Density-matrix bounds for H₂CNCCH as the C1–N bond stretches, (8e, 8o)

The model geometry is planar Cs, with these bond lengths in Å: C1–N 1.26; C2–N 1.30; C2–C3 1.21; C1–H1 1.08; C1–H2 1.09; C3–H3 1.05. Angles: N–C2–C3 180°, C2–C3–H3 180°, C2–N–C1 130°, H1–C1–N 118°, H2–C1–N 125°. Dihedral: C2–N–C1–H1 180°. From there C1–N is set to r = 1.1, 1.26, 1.5, 1.8, 2.1, 2.5 and 3.1 Å, the pieces moving rigidly. At each point H is the Coulomb Hamiltonian of 8 electrons in the 8 natural orbitals of a ¹A′ CASSCF/cc-pVDZ solution, with 10 inner orbitals (9 a′, 1 a″) kept full. This finite model is defined by its integrals in double precision, and its lower bounds say nothing about the continuum.

Orbitals at 1.26 Å (Cs labels; main atomic weights):
1 (a′): σ(C2–N); N 2p 54%, C2 2p 27%
2 (a′): σ(C1–N, C1–H2); N 2p 28%, C1 2s 25%, C1 2p 22%
3 (a′): σ(C1–N, C1–H2); C1 2p 44%, H2 1s 27%
4 (a″): π(C1–N); N 2p 54%, C1 2p 42%
5 (a″): π*(C1–N); C1 2p 55%, N 2p 41%
6 (a′): σ*(C1–N, C1–H2); C1 2s 33%, H2 1s 24%, C1 2p 15%
7 (a′): σ*(C1–N, C1–H2); C1 2p 40%, H2 1s 29%
8 (a′): σ*(C2–N); N 2p 33%, C2 2s 27%, C2 2p 18%

E(r) is H's lowest singlet eigenvalue, in millihartree (mEh) from −169.699 hartree. The correlation energy will mean its depth below the restricted Hartree–Fock solution of H that is reached from Φ, the closed-shell determinant of these orbitals with most weight in that state. How do the lower bounds hold up along this path, and do MP2 or coupled cluster fall below them?

Energy bounds are rounded outwards (lower ones down, upper ones up), and MP2, CCSD and CCSD(T) energies towards E. The bounds' gaps, and the percentages that follow, come from the printed numbers.

⟨H⟩ is linear in the one- and two-electron density matrices (the moments), so its minimum under conditions that every state obeys is a lower bound, here certified in interval arithmetic. The minimizing moments are called the optimum. With annihilators a, occupations n = a†a and their total N, ⟨B†B⟩ ≥ 0 for any linear combination B of monomials aa (D), a†a† (Q) or a†a (G). For aaa (T1) or a†aa (T2), the three-electron terms cancel in ⟨B†B + BB†⟩ ≥ 0. The moments are spin-invariant, and obey the sum rules ⟨X(N − 8)⟩ = ⟨XS_z⟩ = 0 for X = 1 or a†a.

Full CI gives the trial state Ψ (¹A′), which is numerically exact, so the gaps below are the lower bounds' own slack.
r | natural occupations | weight of Φ | correlation energy | E ≤
1.1 Å | 1.99 1.99 1.98 1.96 0.04 0.02 0.01 0.01 | 0.96 | 88.3 | −40.263
1.26 Å | 1.99 1.98 1.98 1.94 0.06 0.02 0.02 0.01 | 0.94 | 103 | −103.307
1.5 Å | 1.99 1.98 1.96 1.87 0.13 0.04 0.02 0.01 | 0.90 | 130 | −65.957
1.8 Å | 1.99 1.98 1.92 1.72 0.28 0.08 0.02 0.01 | 0.81 | 172 | 20.934
2.1 Å | 1.99 1.98 1.79 1.49 0.51 0.22 0.02 0.01 | 0.66 | 199 | 81.150
2.5 Å | 1.99 1.98 1.43 1.18 0.82 0.57 0.02 0.01 | 0.39 | 173 | 106.652
3.1 Å | 1.99 1.98 1.15 1.04 0.96 0.85 0.02 0.01 | 0.24 | 168 | 109.119

Lower bounds, with each gap as a share of the correlation energy:
r | DQ | DQG | DQG+T1 | DQG+T1+T2
1.1 Å | −387 (393%) | −47.94 (8.7%) | −42.073 (2.0%) | −40.427 (0.19%)
1.26 Å | −588 (471%) | −111.88 (8.3%) | −105.50 (2.1%) | −103.561 (0.25%)
1.5 Å | −1109 (802%) | −76.72 (8.3%) | −69.14 (2.4%) | −66.479 (0.40%)
1.8 Å | −1536 (905%) | 6.29 (8.5%) | 16.30 (2.7%) | 19.754 (0.69%)
2.1 Å | −1790 (940%) | 66.06 (7.6%) | 76.07 (2.6%) | 79.443 (0.86%)
2.5 Å | −2027 (1233%) | 96.06 (6.1%) | 104.05 (1.5%) | 105.938 (0.41%)
3.1 Å | −2333 (1454%) | 103.88 (3.1%) | 108.274 (0.50%) | 109.054 (0.039%)
mean seconds | 0.2 | 0.4 | 0.8 | 5.9

Next is the DQG optimum, uncertified. An eigenvalue is the least value of a condition's mean square over B with coefficients of norm 1 (– if above −10⁻⁵).
r | DQG gap | largest difference from Ψ's occupations | T1 eigenvalue | T2 eigenvalue | gap closed by T1
1.1 Å | 7.677 | 0.0054 | −0.0035 | −0.0052 | 76%
1.26 Å | 8.573 | 0.0085 | −0.0044 | −0.0065 | 74%
1.5 Å | 10.763 | 0.015 | −0.0058 | −0.0093 | 70%
1.8 Å | 14.644 | 0.012 | −0.012 | −0.020 | 68%
2.1 Å | 15.09 | 0.040 | −0.020 | −0.030 | 66%
2.5 Å | 10.592 | 0.047 | −0.041 | −0.067 | 75%
3.1 Å | 5.239 | 0.057 | −0.044 | −0.073 | 84%

At 1.26 Å, Ψ has the leading weights |22220000⟩ 0.944, |22202000⟩ 0.024, |21211100⟩ 0.0045 (digits are occupations of that point's natural orbitals, in order). The DQG optimum violates T1, for example on orbitals 1 [σ(C2–N)], 3 [σ(C1–N, C1–H2)], 7 [σ*(C1–N, C1–H2)] and 8 [σ*(C2–N)]. Take B₁ = a₈↑a₇↑a₃↑ and B₂ = a₈↑a₇↑a₁↑ (braces are anticommutators).
rounded mean of | Ψ | DQG
{B₁†, B₁} = n₃↑n₇↑n₈↑ + (1−n₃↑)(1−n₇↑)(1−n₈↑) = 1 − n₃↑ − n₇↑ − n₈↑ + n₃↑n₇↑ + n₃↑n₈↑ + n₇↑n₈↑ | 0.0043 | 0.0032
{B₂†, B₂} = n₁↑n₇↑n₈↑ + (1−n₁↑)(1−n₇↑)(1−n₈↑) | 0.0006 | 0.0001
{B₁†, B₂} = [n₇↑n₈↑ − (1−n₇↑)(1−n₈↑)]a†₃↑a₁↑ = −(1 − n₇↑ − n₈↑)a†₃↑a₁↑ | 0.0007 | 0.0020
In the last column the cross term's size exceeds the Cauchy–Schwarz limit √(0.0032×0.0001) = 0.0006. For B = B₁ − 2B₂, ⟨B†B + BB†⟩ = 0.0032 + 4×0.0001 − 4×0.0020 = −0.0044, against 0.0039 in Ψ. Alone, this 2×2 block gives E ≥ −111.83, closing 0.6% of the gap.

That optimum also violates T2, for example on orbitals 1 [σ(C2–N)], 4 [π(C1–N)], 5 [π*(C1–N)] and 8 [σ*(C2–N)]. Take B₁ = a†₁↓a₄↑a₁↑ and B₂ = a†₅↓a₈↑a₁↑.
rounded mean of | Ψ | DQG
{B₁†, B₁} = n₁↑(1−n₁↓)n₄↑ + (1−n₁↑)n₁↓(1−n₄↑) = n₁↓ − n₁↑n₁↓ + n₁↑n₄↑ − n₁↓n₄↑ | 0.0016 | 0.0016
{B₂†, B₂} = n₁↑(1−n₅↓)n₈↑ + (1−n₁↑)n₅↓(1−n₈↑) | 0.0005 | 0.0004
{B₁†, B₂} = [n₁↑ + (1−n₁↑)]a†₄↑a†₅↓a₈↑a₁↓ = a†₄↑a†₅↓a₈↑a₁↓ | −0.0002 | −0.0015
In the last column the cross term's size exceeds the Cauchy–Schwarz limit √(0.0016×0.0004) = 0.0008. For B = B₁ + B₂, ⟨B†B + BB†⟩ = 0.0016 + 0.0004 − 2×0.0015 = −0.0010, against 0.0017 in Ψ. Alone, this 2×2 block gives E ≥ −111.86, closing 0.2% of the gap.

At 2.1 Å, where the DQG gap is largest in mEh, Ψ has the leading weights |22220000⟩ 0.656, |22202000⟩ 0.189, |22111100⟩ 0.060. The DQG optimum violates T2, for example on orbitals 3 [σ(C1–N)], 4 [π(C1–N)], 5 [π*(C1–N)] and 6 [σ*(C1–N)]. Take B₁ = a†₃↓a₄↑a₃↑ and B₂ = a†₅↓a₆↑a₃↑.
rounded mean of | Ψ | DQG
{B₁†, B₁} = n₃↑(1−n₃↓)n₄↑ + (1−n₃↑)n₃↓(1−n₄↑) = n₃↓ − n₃↑n₃↓ + n₃↑n₄↑ − n₃↓n₄↑ | 0.002 | −0.001
{B₂†, B₂} = n₃↑(1−n₅↓)n₆↑ + (1−n₃↑)n₅↓(1−n₆↑) | 0.002 | −0.002
{B₁†, B₂} = [n₃↑ + (1−n₃↑)]a†₄↑a†₅↓a₆↑a₃↓ = a†₄↑a†₅↓a₆↑a₃↓ | 0.001 | −0.008
The last column's −0.002 for B₂ is already impossible, and the cross term makes it worse. For B = B₁ + B₂, ⟨B†B + BB†⟩ = −0.001 − 0.002 − 2×0.008 = −0.019, against 0.006 in Ψ. Alone, this 2×2 block gives E ≥ 66.40, closing 2.3% of the gap.

That optimum also violates T1, for example on orbitals 3 [σ(C1–N)], 4 [π(C1–N)], 5 [π*(C1–N)] and 6 [σ*(C1–N)]. Take B₁ = a₆↑a₃↓a₃↑ and B₂ = a₅↓a₄↑a₃↑.
rounded mean of | Ψ | DQG
{B₁†, B₁} = n₃↑n₃↓n₆↑ + (1−n₃↑)(1−n₃↓)(1−n₆↑) = 1 − n₃↑ − n₃↓ − n₆↑ + n₃↑n₃↓ + n₃↑n₆↑ + n₃↓n₆↑ | 0.002 | 0.001
{B₂†, B₂} = n₃↑n₄↑n₅↓ + (1−n₃↑)(1−n₄↑)(1−n₅↓) | 0.001 | −0.003
{B₁†, B₂} = [n₃↑ + (1−n₃↑)]a†₃↓a†₆↑a₅↓a₄↑ = a†₃↓a†₆↑a₅↓a₄↑ | 0.001 | −0.008
The last column's −0.003 for B₂ is already impossible, and the cross term makes it worse. For B = B₁ + B₂, ⟨B†B + BB†⟩ = 0.001 − 0.003 − 2×0.008 = −0.018, against 0.005 in Ψ. Alone, this 2×2 block gives E ≥ 66.36, closing 2.0% of the gap.

At 3.1 Å, Ψ has the leading weights |22220000⟩ 0.240, |22111100⟩ 0.233, |22202000⟩ 0.210. The DQG optimum violates T1, for example on orbitals 3 [σ(C1–N)], 4 [π(C1–N)], 5 [π*(C1–N)] and 6 [σ*(C1–N)]. Take B₁ = a₅↑a₃↓a₃↑ and B₂ = a₆↑a₄↓a₃↑.
rounded mean of | Ψ | DQG
{B₁†, B₁} = n₃↑n₃↓n₅↑ + (1−n₃↑)(1−n₃↓)(1−n₅↑) = 1 − n₃↑ − n₃↓ − n₅↑ + n₃↑n₃↓ + n₃↑n₅↑ + n₃↓n₅↑ | 0.373 | 0.470
{B₂†, B₂} = n₃↑n₄↓n₆↑ + (1−n₃↑)(1−n₄↓)(1−n₆↑) | 0.158 | 0.047
{B₁†, B₂} = [n₃↑ + (1−n₃↑)]a†₃↓a†₅↑a₆↑a₄↓ = a†₃↓a†₅↑a₆↑a₄↓ | −0.242 | −0.191
In the last column the cross term's size exceeds the Cauchy–Schwarz limit √(0.470×0.047) = 0.149. For B = B₁ + 2B₂, ⟨B†B + BB†⟩ = 0.470 + 4×0.047 − 4×0.191 = −0.106, against 0.037 in Ψ. Alone, this 2×2 block, the better of two tried, gives E ≥ 103.99, closing 2.1% of the gap.

MP2, CCSD (iterated from the CISD amplitudes) and CCSD(T) are floating-point values for the same H, on the restricted Hartree–Fock solution that Φ relaxes to. A value below a lower bound is marked with the first rung that shows it. A – means that the method was not run, the reference being too poor, or did not converge. Unmarked values lie above E.
r | HOMO–LUMO gap (hartree) | MP2 | CCSD | CCSD(T)
1.1 Å | 0.95 | −23.6 | −39.94 | −40.090
1.26 Å | 0.75 | −84.4 | −102.76 | −102.96
1.5 Å | 0.55 | −43.5 | −64.60 | −65.01
1.8 Å | 0.39 | 46.8 | 24.6 | 23.1
2.1 Å | 0.35 | 215.1 | 96.9 | 18.3 < DQG
2.5 Å | 0.43 | 250.3 | – | –
3.1 Å | 0.41 | 250.7 | – | –
CCSD(T) is below this H's exact energy at 2.1 Å, by at least 79.443 − 18.3 = 61.143 mEh (31% of the correlation energy).

One point's lower bound and another's upper bound enclose E(3.1 Å) − E(1.26 Å), which the trial energies put at 212.426.
conditions | at least | at most | width over that
DQG | 103.88 − (−103.307) = 207.187 | 109.119 − (−111.88) = 220.999 | 6.5%
DQG+T1 | 108.274 − (−103.307) = 211.581 | 109.119 − (−105.50) = 214.619 | 1.4%
DQG+T1+T2 | 109.054 − (−103.307) = 212.361 | 109.119 − (−103.561) = 212.68 | 0.15%
DQG proves that 1.26 Å is the lowest of these points in this orbital space, whereas DQ cannot rule out 1.1 Å, 1.5 Å, 1.8 Å, 2.1 Å, 2.5 Å or 3.1 Å.